Two-dimensional H in an anisotropic trap, odd in x: finding a lower bound with a short, complete proof

An electron moves in the xz plane at distance r from a charge 1 fixed at the origin, and at distance ρ from the z axis. A harmonic trap centred on the origin has frequency 1 along z and 0.3 across. E is the lowest level that is odd in x. In atomic units
  H = −∇²/2 + V, with V = −1/r + 9ρ²/200 + z²/2.
A large variational calculation gives a computed E, which guides the searches but is not used in the proofs. The task is to prove a lower bound without a basis set, and to find an upper bound.

The configurations are 0 ≤ ρ ≤ r, and V = −1/r + r²/2 − 91ρ²/200. The lowest state is unique and has no nodes beyond those that its symmetry forces, so it is χ times a function of r and ρ², where χ = x. As ∇²χ = 0, ∇²(χf) = χΔf, where Δf = ∇²f + 2∇χ·∇f/χ. Then, off the axis,
  |∇r|² = 1, |∇ρ|² = 1, ∇r·∇ρ = ρ/r, Δr = 3/r, Δρ = 2/ρ.

The local energy of φ = χ exp(−S) is
  W = Hφ/φ = V + ΔS/2 − |∇S|²/2.
For any state ψ of this form, integration by parts gives ⟨ψ|H − W|ψ⟩ = ∫|∇ψ − ψ∇φ/φ|²/2 ≥ 0, so E ≥ inf W (Barta's inequality). Here S must be finite inside the region. It may have cusps, but no kink across a line, which would add a delta function to W. To be checked by hand, the proof must be short, so allow at most 25 terms in the numerator of W minus a constant, as one fraction in r and ρ. Limits are for ε → 0⁺. Proved bounds are rounded outwards.

A beam search adds simple terms to S one at a time, within that limit, with constants sized from the variational calculation. At each step it keeps up to three forms of S, judged by their gap to the computed E and the length of the numerator, and in all it tries about 280. The steps below retrace the start of the winning form, and show in hindsight that all but the last fall short of the final bound. Each new term is compared with others that are picked afterwards, from those that do clearly worse, or from the best few of those that are too long for the search.

Start with S = αr, for which
  W = (3α − 2)/(2r) − α²/2 + r²/2 − 91ρ²/200.
A search over simple configurations finds one that bounds inf W from above.
  At r = 1.5, ρ = 1.5 (perpendicular to the axis), W is W₁ = −α²/2 + α − 1357/2400.
So inf W ≤ W₁ = −157/2400 − (α − 1)²/2. Whatever the coefficients, that is at most −0.06.

Some candidates for a term βf, with all the coefficients optimized (computed):
  f | terms in the numerator | best β | inf W
  r²/(2 + r²) | 16 | −0.64 | −0.01
  r(r² − ρ²)/(1 + r) | 16 | 0.43 | 0.19
  r² | 5 | 0.088 | 0.01
  ρ² | 5 | no gain (meaning under about 1% of what is left to gain)
  (r² − ρ²)²/(2 + r)³ | 32 | no gain
The winning form has f = r(r² − ρ²)/(1 + r), for which Δf = (9r² − 7ρ² + 9r³ − 5rρ² + 2r⁴)/(r(1 + r)³), so that S = αr + βr(r² − ρ²)/(1 + r).
A search over simple configurations finds a few that bound inf W from above.
  At r = 1.5, ρ = 1.5 (perpendicular to the axis), W is W₁ = −α²/2 + α + 3β/5 − 1357/2400.
  At r = 2, ρ = 1 (at 30° to the axis), W is W₂ = −α²/2 − 7αβ/3 − 61β²/18 + 3α/4 + 41β/36 + 209/200.
So inf W ≤ 5W₁/6 + W₂/6 = −α²/2 − 7αβ/18 − 61β²/108 + 23α/24 + 149β/216 − 4277/14400, which is concave. Whatever the coefficients, that is at most 0.214.

Some candidates for a term γf, with all the coefficients optimized (computed):
  f | terms in the numerator | best γ | inf W
  rρ²/(1 + r) | 16 | 0.11 | 0.261
  r/(5 + ρ²) | 48 | −1.4 | 0.244
  ln(3 + r) | 22 | −2.6 | 0.240
  ρ⁴/(5 + r²) | 59 | 0.079 | 0.236
  r² − ρ² | 17 | 0.081 | 0.196
The winning form has f = rρ²/(1 + r), for which Δf = 6r/(1 + r) + 7ρ²/(r(1 + r)) − 9ρ²/(1 + r)² + 2rρ²/(1 + r)³, so that S = αr + βr(r² − ρ²)/(1 + r) + γrρ²/(1 + r).
A search over simple configurations finds a few that bound inf W from above.
  At r = 2, ρ = 2 (perpendicular to the axis), W is W₁ = −α²/2 − 28αγ/9 − 392γ²/81 + 3α/4 + 2β/3 + 71γ/27 − 8/25.
  At r = 4, ρ = 3 (at 49° to the axis), W is W₂ = −α²/2 − 77αβ/25 − 99αγ/25 − 12229β²/1250 − 1323βγ/625 − 16101γ²/1250 + 3α/8 + 989β/1000 + 2643γ/1000 + 731/200.
  At r = 1, ρ = 1 (perpendicular to the axis), W is W₃ = −α²/2 − 5αγ/4 − 25γ²/32 + 3α/2 + β/2 + 9γ/4 − 191/200.
So inf W ≤ W₁/2 + W₂/20 + 9W₃/20 = −α²/2 − 77αβ/500 − 41689αγ/18000 − 12229β²/25000 − 1323βγ/12500 − 110657521γ²/32400000 + 171α/160 + 36467β/60000 + 1328111γ/540000 − 407/1000, which is concave. Whatever the coefficients, that is at most 0.271.

Some candidates for a term δf, with all the coefficients optimized (computed):
  f | terms in the numerator | best δ | inf W
  ln(1 + r² − ρ²) | 38 | 0.036 | 0.282
  ρ²/(1 + r) | 17 | −0.14 | 0.290
  r² − ρ² | 17 | 0.14 | 0.291
  ln(1 + r) | 16 | −0.078 | 0.262
Another candidate within the limit, (r² − ρ²)/(1 + r)², does better at this step. But the winning form has f = r² − ρ², for which Δf = 2, so that S = αr + βr(r² − ρ²)/(1 + r) + γrρ²/(1 + r) + δ(r² − ρ²).
The winning form has one more term, (r² − ρ²)/(1 + r)², which raises inf W to about 0.295 (computed). But no short proof is found beyond this step, so stop here.
This step's optimum has α ≈ 0.716, β ≈ 0.305, γ ≈ 0.109 and δ ≈ 0.141. To leave room to round the coefficients, aim for E ≥ 0.29. No short proof of that is found, nor of E ≥ 0.286, so settle for E ≥ 0.28. The best bound proved along the way is E ≥ 0.286, with S = 71r/100 + 29r(r² − ρ²)/(100(1 + r)) + 11rρ²/(100(1 + r)) + 3(r² − ρ²)/20, but its proof is not short enough to check by hand.

Round the coefficients to fractions one at a time, optimizing the rest again. Repeat with larger denominators, and keep the shortest proof found. With S = 18r/25 + 29r(r² − ρ²)/(100(1 + r)) + 11rρ²/(100(1 + r)) + 3(r² − ρ²)/20,
  ∂S/∂r = 18/25 + 3r/10 + 29(r² − ρ²)/(100(1 + r)) + 29r²/(50(1 + r)) + 11ρ²/(100(1 + r)) − 29r(r² − ρ²)/(100(1 + r)²) − 11rρ²/(100(1 + r)²) = (72 + 174r + 219r² − 18ρ² + 88r³)/(100(1 + r)²)
  ∂S/∂ρ = −3ρ/10 − 9rρ/(25(1 + r)) = −3ρ(5 + 11r)/(50(1 + r))
  ΔS = (216 + 678r + 1065r² − 126ρ² + 699r³ − 90rρ² + 154r⁴)/(100r(1 + r)³)
Multiply W − 0.28 by D = 20000r(1 + r)⁴, which is positive, one part at a time:
  D(V − 0.28) = −20000 − 85600r − 142400r² − 103600r³ − 9100rρ² − 2400r⁴ − 36400r²ρ² + 54400r⁵ − 54600r³ρ² + 40000r⁶ − 36400r⁴ρ² + 10000r⁷ − 9100r⁵ρ²
  DΔS/2 = 21600 + 89400r + 174300r² − 12600ρ² + 176400r³ − 21600rρ² + 85300r⁴ − 9000r²ρ² + 15400r⁵
  D|∇S|²/2 = r(72 + 174r + 219r² − 18ρ² + 88r³)² − 12ρ²(1 + r)(5 + 11r)(72 + 174r + 219r² − 18ρ² + 88r³) + 36rρ²(1 + r)²(5 + 11r)²
    = 5184r + 25056r² − 4320ρ² + 61812r³ − 25956rρ² + 88884r⁴ − 56556r²ρ² + 1080ρ⁴ + 78585r⁵ − 65004r³ρ² + 3780rρ⁴ + 38544r⁶ − 36300r⁴ρ² + 2376r²ρ⁴ + 7744r⁷ − 7260r⁵ρ²
  N = D(W − 0.28) = 1600 − 1384r + 6844r² − 8280ρ² + 10988r³ − 4744rρ² − 5984r⁴ + 11156r²ρ² − 1080ρ⁴ − 8785r⁵ + 10404r³ρ² − 3780rρ⁴ + 1456r⁶ − 100r⁴ρ² − 2376r²ρ⁴ + 2256r⁷ − 1840r⁵ρ²
W is lowest near r = 2.5, ρ = 2.5, so try simple squares, including some that are small there, along with factors that can't be negative in any configuration, and choose among them by linear programming:
  N = 100(13 + 22r)(2 − r²)²(r² − ρ²) + r²(112r + 23r² + 380ρ² + 206rρ²)(5 − 2r)²/2 + 26(7 − 5r − 6ρ² + 3rρ²)² + (896 + 30r² + 2016ρ² + 15r³ + 2844rρ² + 110r⁴ + 2610r²ρ² + 52r⁵)(r² − ρ²) + 326 + 436r + 98r² + 788r³ + 1404rρ² + 37r⁴/2 + 6r⁵ + 4r⁷
In the final forms, every term is a product of squares and of factors that are nonnegative in the allowed ranges, so W ≥ 0.28 everywhere, and E ≥ 0.28.

For an upper bound, try ψ = χP exp(−S), with S = αr and P a polynomial. With the parameters optimized (computed), a constant polynomial gives 0.4465. Add up to three more terms, one at a time, for as long as each closes at least 5% of the gap to the computed E and leaves the working short.
For the first of them, eight candidates are tried. The best, and a few of those that do clearly worse, would give:
  r²: 0.3879
  r³: 0.4178
  rρ²: 0.3898
  ρ²: 0.3548
  r⁴: 0.4274
Keep ρ².
The other seven are tried for the next term, and are listed in the same way:
  rρ²: 0.3388
  r: 0.3339
  r²: 0.3447
Keep r.
The other six are tried for the next term, and are listed in the same way:
  r³: 0.3192
  r²: 0.3211
  rρ²: 0.3221
  ρ⁴: 0.3225
  r² − ρ²: 0.3211
Keep r³.

Take S = 7r/4 and P = 6 + 6ρ² + 6r − r³. By the variational principle E ≤ ⟨WP² + |∇P|²/2⟩/⟨P²⟩, where ⟨X⟩ is the mean of X with weight |χ|² exp(−2S). Here
  W = V + ΔS/2 − |∇S|²/2 = 13/(8r) − 49/32 + r²/2 − 91ρ²/200
  P² = 36 + 72r + 36r² + 72ρ² − 12r³ + 72rρ² − 12r⁴ + 36ρ⁴ − 12r³ρ² + r⁶
  |∇P|²/2 = 18 + 72ρ²/r − 18r² + 72ρ² − 36rρ² + 9r⁴/2
Averaged over directions with weight |χ|², ρ² → 3r²/4, ρ⁴ → 5r⁴/8 and ρ⁶ → 35r⁶/64. The radial integral has the weight r³, with r from 0 to ∞. Every integrand is then a polynomial times an exponential, and ∫rⁿ exp(−kr) = n!/kⁿ⁺¹.
With the exact means, ⟨P²⟩ ≈ 359.300 and ⟨WP² + |∇P|²/2⟩ ≈ 114.795, which proves E ≤ 0.3195.

Together, 0.28 ≤ E ≤ 0.3195, a window of 0.0395.